A two-dimensional exciton with Rashba coupling in both bands

In effective atomic units, H = ½p² + 0.25(σ_xp_y − σ_yp_x) + 0.2(τ_xp_y − τ_yp_x) − 1/r describes the relative motion at zero total momentum, with Pauli matrices σ and τ for the two carriers and no exchange. Enclose E, the lowest level with J_z = L_z + (σ_z + τ_z)/2 = 0 and odd parity under x → −x combined with σ_xτ_x, in the 2D continuum.

Bounds are rounded outwards (lower ones down, upper ones up), and each ε up to which W ≥ 0 is proved is rounded down. Gaps and percentages come from the printed numbers.

The mirror parity makes the two helicities opposite, so the couplings subtract. Without the attraction, H₀ has in this sector the lowest band ½p² − √((0.05p_y)² + (0.05p_x)²). Its minimum is at |p| = 0.05, where the energy is E₀ = −0.05²/2 = −0.00125. Below, a label (m, spin) stands for its normalized projection on the mirror sector, so that m = 0 with ↑↓ has the spinor (|↑↓⟩ − |↓↑⟩)/√2.

Absorbing the coupling into a matrix gauge field costs at most (0.2025 + 0.2025)/2, so the diamagnetic inequality gives E ≥ −2 − 0.2025 = −2.2025. Giving 0.485p² to the attraction puts its lowest level in this sector, n = 1/2, at −2/0.97. Then the band of H₀ − 0.485p² starts at −0.05²/0.06 = −1/24. Together, E ≥ −2.104. From above, the trial function e^(−λr) with n, m, spin = 1/2, 0, ↑↓ has ⟨H⟩ = 0.5λ² − 2λ, and λ = 2 gives E ≤ −2.

To prove E ≥ ε, show that H − ε has no negative eigenvalue. For a share t of the kinetic energy, write H − ε = [t(p² + λ²)/2 − 1/r] + W. The bracket is diagonal in the Sturmians, which are Coulomb functions with the common exponent λ and ⟨1/r⟩ = 1. Its entries are tλn − 1, with n = radial nodes + |m| + ½, so only the first few are negative. If W ≥ 0, then W ≥ WP(PWP)⁻¹PW for any projector P (Aronszajn), and with P on a few Sturmians that leaves a finite matrix. For one function φ, with w = ⟨s, Wφ⟩ on each Sturmian s, the determinant changes sign, so that one negative eigenvalue is lifted, if ⟨φ, Wφ⟩ + Σw²/(tλn − 1) < 0. Sturmians left out of a table have w = 0.

Take t = 0.975, λ = 2 and ε = −2.003. Then the band of H₀ − 0.4875p² starts at −0.05²/0.05 = −0.05. That is at least ε + tλ²/2 = −0.053, so W ≥ 0. For the single Sturmian φ with n, m, spin = 1/2, 0, ↑↓,
  Wφ = [0.025/r + 0.003 + 0.25(σ_xp_y − σ_yp_x) + 0.2(τ_xp_y − τ_yp_x)]φ.
The table has each operator's element between s and φ at λ = 1. By scaling, w is their sum with the weights 0.003/2 = 0.0015, 0.25 and 0.2, plus 0.025 for s = φ.
s (n, m, spin) | overlap | σ_xp_y − σ_yp_x | τ_xp_y − τ_yp_x | w | tλn − 1 | w²/(tλn − 1)
1/2, 0, ↑↓ | 1/2 | 0 | 0 | 0.02575 | −0.025 | −0.02652
3/2, 0, ↑↓ | −1/2 | 0 | 0 | −7.500e-4 | 1.925 | 2.9e-7
3/2, 1, ↓↓ | 0 | √2/2 | −√2/2 | 0.03536 | 1.925 | 6.495e-4
The last column and ⟨φ, Wφ⟩ = 0.02575 add up to −1.2e-4 < 0. That lifts the bracket's only negative entry, so E ≥ −2.003.

Now P takes all Sturmians with n ≤ N. The upper bound is Rayleigh–Ritz's in the same shells, with its own λ, and both are checked in interval arithmetic.
N | functions | λ | t | lower | upper | gap/binding | seconds, given λ
1/2 | 1 | 2 | 0.975 | −2.00254 | −2.0000 | 0.0013 | 0.009
3/2 | 3 | 2 | 0.97 | −2.00249885 | −2.00249843 | 2.1e-7 | 0.007
The binding energy obeys 2.00124843 ≤ E₀ − E ≤ 2.00124885, and relative gaps use its lower end. The earlier lower bounds fall short of the best upper one by 10% (diamagnetic inequality), 5.1% (shared kinetic energy) and 0.025% (one-function projection).

At N = 1/2 and λ = 2, a small t leaves more Sturmians with tλn < 1, and a large t makes W ≥ 0 fail sooner:
t | 1/(tλ) | W ≥ 0 is proved up to ε = | lower
0.1 | 5.00 | −0.202 | none found
0.2 | 2.50 | −0.402 | none found
0.5 | 1.00 | −1.003 | −2.0101
0.975 | 0.513 | −2.000 | −2.00254
0.98 | 0.510 | −2.0225 | −2.0226

The best Ritz function's moments (uncertified), with the first trial's in brackets, are ⟨1/r⟩ ≈ 4.00 (4.00), ⟨r⟩ ≈ 0.500 (0.500), ⟨σ_xp_y − σ_yp_x⟩ ≈ −0.0999 (0), ⟨τ_xp_y − τ_yp_x⟩ ≈ 0.0999 (0) and ⟨σ·τ⟩ ≈ −3.00 (−3.00).

Other levels, bounded the same way:
sector | level | lower | upper | level − E ≥ | ≤
J_z = 0, even mirror parity | 1 | −2.1958 | −2.1957 | −0.1934 | −0.1932
J_z = 1 | 1 | −2.1042 | −2.1041 | −0.1018 | −0.1016
J_z = 2 | 1 | −0.4067 | −0.4066 | 1.5957 | 1.5959

Varying a factor on the coupling:
factor | E₀ | binding at least | at most
0.3 | −0.0001125 | 2.0001 | 2.0002
0.7 | −0.0006125 | 2.0006 | 2.0007
1 | −0.00125 | 2.0012 | 2.0013
1.4 | −0.00245 | 2.0024 | 2.0025